A ring of 26 squares around 1/4 of a flux quantum

A B · · · ·
C D E F G ·
H I ○ ○ J K
L M ○ ○ N O
P Q ○ R S T
U V W X Y Z

A flux f = 1/4 threads the hole ○, and the lettered unit squares are field-free, with Neumann walls. Bound the lowest eigenvalue λ₁ of the continuum magnetic Laplacian.

Bounds, including those on the difference between two levels, are rounded outwards (lower ones down, upper ones up). Gaps and that difference come from the printed bounds.

For an upper bound, let ψ have constant modulus, and let its phase change only across the strips from the hole to the outside: E, F and W of length 1; HI, JK, LM, NO, PQ and RX of length 2; RST of length 3. They cross at right angles in R, and add like resistors, to Σ1/length = 19/3, so λ₁ ≤ (π/2)²/(26×19/3) ≤ 0.0150.

From below, split ψ into its means on the squares and a remainder, which costs at least π². That gives 1/λ₁ ≤ 1/a + 1/π², where a is the lowest level of the squares' graph Laplacian, with the phase π/2 on VW. Less 0.00896, that matrix has these Gaussian pivots:

square | neighbours | diagonal | pivot
A | B C | 1.99104 | 1.991
B | A D | 1.99104 | 1.489
C | A D H | 2.99104 | 2.319
D | B C E I | 3.99104 | 2.548
E | D F | 1.99104 | 1.599
F | E G | 1.99104 | 1.365
G | F J | 1.99104 | 1.259
H | C I L | 2.99104 | 2.374
I | D H M | 2.99104 | 1.696
J | G K N | 2.99104 | 2.173
K | J O | 1.99104 | 1.531
L | H M P | 2.99104 | 2.381
M | I L Q | 2.99104 | 1.646
N | J O S | 2.99104 | 2.385
O | K N T | 2.99104 | 1.623
P | L Q U | 2.99104 | 2.377
Q | M P V | 2.99104 | 1.619
R | S X | 1.99104 | 1.991
S | N R T Y | 3.99104 | 2.881
T | O S Z | 2.99104 | 1.748
U | P V | 1.99104 | 1.370
V | Q U W | 2.99104 | 1.037
W | V X | 1.99104 | 1.027
X | R W Y | 2.99104 | 1.394
Y | S X Z | 2.99104 | 1.407
Z | T Y | 1.99104 | 9.7×10⁻⁵

All 26 are positive, so a > 0.00896 and λ₁ ≥ 0.00895. On Crouzeix–Raviart triangles of diameter h:

h | edges | Liu's bound | linear Ritz | gap/Ritz | time
1 | 173 | 0.0097 | 0.0116 | 16% | 20 ms
1/2 | 658 | 0.01019 | 0.01095 | 6.9% | 50 ms
1/4 | 2564 | 0.01039 | 0.01070 | 2.9% | 90 ms
1/8 | 10120 | 0.01048 | 0.01061 | 1.2% | 0.5 s

Given Liu's bound on a higher level, Lehmann–Goerisch with quartic elements encloses two.

f | graph bound | given | λ₁ | λ₂ | strips' bound
1/16 | 0.000565 | λ₃ ≥ 0.259 | 0.0006652 to 0.0006653 | 0.1128 to 0.1129 | 3π²/31616 ≤ 0.000937
1/8 | 0.00225 | λ₃ ≥ 0.268 | 0.002656 to 0.002657 | 0.1062 to 0.1063 | 3π²/7904 ≤ 0.00375
1/4 | 0.00895 | λ₃ ≥ 0.296 | 0.01054 to 0.01055 | 0.08586 to 0.08588 | 3π²/1976 ≤ 0.0150
3/8 | 0.0196 | λ₃ ≥ 0.326 | 0.02333 to 0.02334 | 0.06302 to 0.06303 | 27π²/7904 ≤ 0.0338
7/16 | 0.0261 | λ₃ ≥ 0.338 | 0.03119 to 0.03120 | 0.05240 to 0.05242 | 147π²/31616 ≤ 0.0459
1/2 | 0.0308 | λ₃ ≥ 0.342 | 0.03725 to 0.03726 | 0.04541 to 0.04542 | 3π²/494 ≤ 0.0600

At f = 1/2 they avoid crossing by 0.00815 to 0.00817, and the lower quartic state has these probabilities, in percent and uncertified:

4.7 4.3   ·   ·   ·   ·
4.9 4.0 1.9 0.3 0.1   ·
5.5 5.0   ○   ○ 0.7 1.2
6.1 6.0   ○   ○ 1.9 1.9
6.5 6.4   ○ 3.7 3.0 2.7
6.7 6.3 5.3 4.2 3.5 3.2